Testing a bound from the variance for a linear rotor in an axial field

(a) A linear rotor has H = L² + V with V = −4 cos θ − 10 cos²θ + 2 cos³θ, in units of its rotational constant. E₀ is its lowest energy. The ground state has no node, so work among functions of θ alone. Here ∇²ψ = ψ″ + ψ′ cot θ, with weight sin θ. With c = cos θ ∈ [−1, 1], V = 2c³ − 10c² − 4c. The state ψ = 1 + 2c has mean energy η and variance σ². Let C = η − σ. Prove or refute the claim E₀ ≥ C.
(b) As in (a), with V = −10 cos θ − 10 cos²θ + 2 cos³θ (which becomes 2c³ − 10c² − 10c).

Bounds are rounded outwards (lower ones down, upper ones up), energy variances are rounded up, and in the proof C is rounded towards E₀. Gaps and percentages come from the rounded numbers as printed.

(a) For ψ = 1 + 2c, (H + 5)ψ = 4c⁴ − 18c³ − 18c² + 10c + 5. Averaging over the normalized measure, ⟨cⁿ⁺²⟩/⟨cⁿ⟩ = (n + 1)/(n + 3) and odd moments vanish, so ⟨c²⟩ = 1/3, ⟨c⁴⟩ = 1/5, ⟨c⁶⟩ = 1/7 and ⟨c⁸⟩ = 1/9. Then
  ‖ψ‖² = ⟨4c² + 4c + 1⟩ = 4/3 + 1 = 7/3
  (ψ, (H + 5)ψ) = ⟨8c⁵ − 32c⁴ − 54c³ + 2c² + 20c + 5⟩ = −32/5 + 2/3 + 5 = −11/15
  ‖(H + 5)ψ‖² = ⟨16c⁸ − 144c⁷ + 180c⁶ + 728c⁵ + 4c⁴ − 540c³ − 80c² + 100c + 25⟩ = 16/9 + 180/7 + 4/5 − 80/3 + 25 = 8387/315
so η = −5 + (−11/15)/(7/3) = −186/35 and σ² = (8387/315)/(7/3) − (11/35)² < 11.4. Exactly, σ² = 41572/3675, so C = −186/35 − √(41572/3675) < −8.67. Some point of the spectrum lies within σ of η, but it need not be the lowest.

For real W(θ), integrating ‖ψ′ + Wψ‖² by parts gives H = A†A + U, with A = d/dθ + W and U = V + div W − W², where div W = W′ + W cot θ. As A†A ≥ 0, E₀ ≥ inf U, and a number lies under U if the difference can be written with no negative term. With W = ac sin θ, U = a²c⁴ + 2c³ + (−a² + 3a − 10)c² − 4c − a, and inf U is largest near a = 2.51. For W = 3c sin θ,
  div W = 9c² − 3 and W² = 9c² − 9c⁴
  U = 9c⁴ + 2c³ − 10c² − 4c − 3
  U + 8 = 9c⁴ + 2c³ − 10c² − 4c + 5 = 9(c² + c/9 − 2/3)² + (16/9)(c − 3/4)² + c²/9 ≥ 0
so E₀ ≥ −8. That exceeds C, so the claim is true here.

Upper bound. The mean energy of any trial state is at least E₀. Take ψ = 1 + 2c, so that ψ′ = −2 sin θ. Averaging over the normalized measure, ⟨cⁿ⁺²⟩/⟨cⁿ⟩ = (n + 1)/(n + 3) and odd moments vanish, so ⟨c²⟩ = 1/3 and ⟨c⁴⟩ = 1/5. Then
  norm = ⟨4c² + 4c + 1⟩ = 4/3 + 1 = 7/3
  kinetic = ⟨−4c² + 4⟩ = −4/3 + 4 = 8/3
  potential = ⟨8c⁵ − 32c⁴ − 54c³ − 26c² − 4c⟩ = −32/5 − 26/3 = −226/15
and E₀ ≤ (8/3 − 226/15)/(7/3) = −186/35 < −5.31.

A more flexible state does better. Take ψ = 1 + 4c + 5c², so that ψ′ = (−10c − 4) sin θ. With ⟨c⁶⟩ = 1/7 as well,
  norm = ⟨25c⁴ + 40c³ + 26c² + 8c + 1⟩ = 5 + 26/3 + 1 = 44/3
  kinetic = ⟨−100c⁴ − 80c³ + 84c² + 80c + 16⟩ = −20 + 28 + 16 = 24
  potential = ⟨50c⁷ − 170c⁶ − 448c⁵ − 404c⁴ − 182c³ − 42c² − 4c⟩ = −170/7 − 404/5 − 14 = −4168/35
and E₀ ≤ (24 − 4168/35)/(44/3) = −2496/385 < −6.48.

So −8.00 ≤ E₀ ≤ −6.48, a gap of 29% of the zero-point energy (5.18). Numerically (uncertified) E₀ ≈ −6.820. On the same scale the lower bound misses it by 23%, and the upper bounds −5.31 and −6.48 by 29% and 6.6%. C ≈ −8.678 lies below the numerical E₀ by 36% of that scale. The next level in this sector is near −2.81, against η ≈ −5.31.

(b) For ψ = 1 + 2c, (H + 9)ψ = 4c⁴ − 18c³ − 30c² + 12c + 9. Averaging over the normalized measure, ⟨cⁿ⁺²⟩/⟨cⁿ⟩ = (n + 1)/(n + 3) and odd moments vanish, so ⟨c²⟩ = 1/3, ⟨c⁴⟩ = 1/5, ⟨c⁶⟩ = 1/7 and ⟨c⁸⟩ = 1/9. Then
  ‖ψ‖² = ⟨4c² + 4c + 1⟩ = 4/3 + 1 = 7/3
  (ψ, (H + 9)ψ) = ⟨8c⁵ − 32c⁴ − 78c³ − 6c² + 30c + 9⟩ = −32/5 − 2 + 9 = 3/5
  ‖(H + 9)ψ‖² = ⟨16c⁸ − 144c⁷ + 84c⁶ + 1176c⁵ + 540c⁴ − 1044c³ − 396c² + 216c + 81⟩ = 16/9 + 12 + 108 − 132 + 81 = 637/9
so η = −9 + (3/5)/(7/3) = −306/35 and σ² = (637/9)/(7/3) − (9/35)² < 30.3. Exactly, σ² = 111232/3675, so C = −306/35 − √(111232/3675) < −14.24.

With W = a sin θ, U = 2c³ + (a² − 10)c² + (2a − 10)c − a², and inf U is largest near a = 3.11. For W = (19/6) sin θ,
  div W = 19c/3 and W² = 361/36 − 361c²/36
  U = 2c³ + c²/36 − 11c/3 − 361/36
  U + 191/16 = 2c³ + c²/36 − 11c/3 + 275/144 = (c − 3/4)²(2c + 73/36) + (c − 7/8)² + 1/288 ≥ 0
so E₀ ≥ −191/16 > −11.94. That exceeds C, so the claim is true here.

Upper bound. Take ψ = 1 + 2c, so that ψ′ = −2 sin θ. Averaging over the normalized measure, ⟨cⁿ⁺²⟩/⟨cⁿ⟩ = (n + 1)/(n + 3) and odd moments vanish, so ⟨c²⟩ = 1/3 and ⟨c⁴⟩ = 1/5. Then
  norm = ⟨4c² + 4c + 1⟩ = 4/3 + 1 = 7/3
  kinetic = ⟨−4c² + 4⟩ = −4/3 + 4 = 8/3
  potential = ⟨8c⁵ − 32c⁴ − 78c³ − 50c² − 10c⟩ = −32/5 − 50/3 = −346/15
and E₀ ≤ (8/3 − 346/15)/(7/3) = −306/35 < −8.74.

A more flexible state does better. Take ψ = 1 + 7c + 8c², so that ψ′ = (−16c − 7) sin θ. With ⟨c⁶⟩ = 1/7 as well,
  norm = ⟨64c⁴ + 112c³ + 65c² + 14c + 1⟩ = 64/5 + 65/3 + 1 = 532/15
  kinetic = ⟨−256c⁴ − 224c³ + 207c² + 224c + 49⟩ = −256/5 + 69 + 49 = 334/5
  potential = ⟨128c⁷ − 416c⁶ − 1630c⁵ − 1742c⁴ − 788c³ − 150c² − 10c⟩ = −416/7 − 1742/5 − 50 = −16024/35
and E₀ ≤ (334/5 − 16024/35)/(532/15) = −20529/1862 < −11.02.

So −11.94 ≤ E₀ ≤ −11.02, a gap of 15% of the zero-point energy (6.21). Numerically (uncertified) E₀ ≈ −11.793. On the same scale the lower bound misses it by 2.4%, and the upper bounds −8.74 and −11.02 by 49% and 12%. C ≈ −14.244 lies below the numerical E₀ by 39% of that scale. The next level in this sector is near −0.915, against η ≈ −8.74.